One- and two-photon Jaynes–Cummings model with a Stark term: fifth level of a sector

A doublet (σz = ±1, σ₊ = σ₋† = |↑⟩⟨↓|) couples to an untruncated oscillator a. In units of a's quantum,
H = a†a + σz + 0.5σz a†a + 0.1(a²σ₊ + a†²σ₋) + 0.2(aσ₊ + a†σ₋).
Enclose the fifth-lowest eigenvalue E among the states that H connects to |1,↓⟩ (one quantum).

Bounds are rounded outwards (lower ones down, upper ones up). Gaps come from the printed numbers.

a²σ₊ annihilates |1,↓⟩, and aσ₊ and a†²σ₋ alternately generate |1,↓⟩, |0,↑⟩, |2,↓⟩, |1,↑⟩, |3,↓⟩, …. In this chain d(n) = ⟨n|H|n⟩ and β(n) = ⟨n−1|H|n⟩², counting sites from 0.
|j+1,↓⟩: d(2j) = (j+1) − 1 − 0.5(j+1) = 0.5j − 0.5, β(2j) = 0.01j(j+1).
|j,↑⟩: d(2j+1) = j + 1 + 0.5j = 1.5j + 1, β(2j+1) = 0.04(j+1).
Thus d = −0.5, 1, 0, 2.5, 0.5, 4, 1, 5.5, … and β = 0, 0.04, 0.02, 0.08, 0.06, 0.12, 0.12, 0.16, ….

For any weight q > 0, a link can lower the energy by at most qψ(n)² + (β/q)ψ(n−1)², by a completed square. So H ≥ diag R, with R(n) = d(n) − q(n) − β(n+1)/q(n+1) and q(0) = 0. For the tail, q(2j) = 0.0625(j+1) and q(2j+1) = 0.8(j+1) give, for n ≥ 1,
R(2j) = 0.5j − 0.5 − 0.0625(j+1) − 0.05 = 0.4375j − 0.6125,
R(2j+1) = 1.5j + 1 − 0.8(j+1) − 0.16(j+1) = 0.54j + 0.04.
Beyond site 7, R(n) ≥ R(8) = 1.1375 ≥ x = 1.043, so there the pivots of H − x, eliminated inwards by p(n) = d(n) − x − β(n+1)/p(n+1), are at least q(n). From q(8) = 0.3125, rounding down:
p(7): 4.457 − 0.2/0.3125 → 3.817
p(6): −0.043 − 0.16/3.817 → −0.085
p(5): 2.957 + 0.12/0.085 → 4.368
p(4): −0.543 − 0.12/4.368 → −0.571
p(3): 1.457 + 0.06/0.571 → 1.562
p(2): −1.043 − 0.08/1.562 → −1.095
p(1): −0.043 + 0.02/1.095 → −0.025
p(0): −1.543 + 0.04/0.025 → 0.057
With four negative pivots, Sylvester's law of inertia allows at most four levels below x, so E ≥ 1.043.

Cutting the chain after site 7 can only raise each level (Ritz). At x = 1.045, rounding up:
p(7): 4.455 → 4.455
p(6): −0.045 − 0.16/4.455 → −0.08
p(5): 2.955 + 0.12/0.08 → 4.455
p(4): −0.545 − 0.12/4.455 → −0.571
p(3): 1.455 + 0.06/0.571 → 1.561
p(2): −1.045 − 0.08/1.561 → −1.096
p(1): −0.045 + 0.02/1.096 → −0.026
p(0): −1.545 + 0.04/0.026 → −0.006
Five are negative, so E < 1.045.

Likewise, with more digits and enough sites to converge, for levels 1 to 6:
level | uncoupled | lower | upper
1 | −0.5 | −0.5270 | −0.5269
2 | 0 | −0.0505 | −0.0504
3 | 0.5 | 0.4371 | 0.4372
4 | 1 | 0.9259 | 0.9260
5 | 1 | 1.0441 | 1.0442
6 | 1.5 | 1.4151 | 1.4152
Levels 4 and 5 stay at least 0.118 apart.

Levels 4 to 6 have the mean spacing D ≈ 0.245. Each row is a separate certificate, whose pivots keep more digits than the worked ones.
last site kept | lower (pivots) | upper (chain cut there) | gap/D | time
4 | 0.70 (tail) | 2.57 | 7.6 | 5 ms
5 | 0.70 (tail) | 2.56 | 7.6 | 5 ms
6 | 1.04416180 | 1.04416252 | 2.9e-6 | 4 ms
7 | 1.044161884 | 1.044161948 | 2.6e-7 | 3 ms
(tail): set by the least R further out.

The uncertified eigenvector's largest weight is 97% on |0,↑⟩, with ⟨a†a⟩ ≈ 0.0493 and ⟨σz⟩ ≈ 0.935.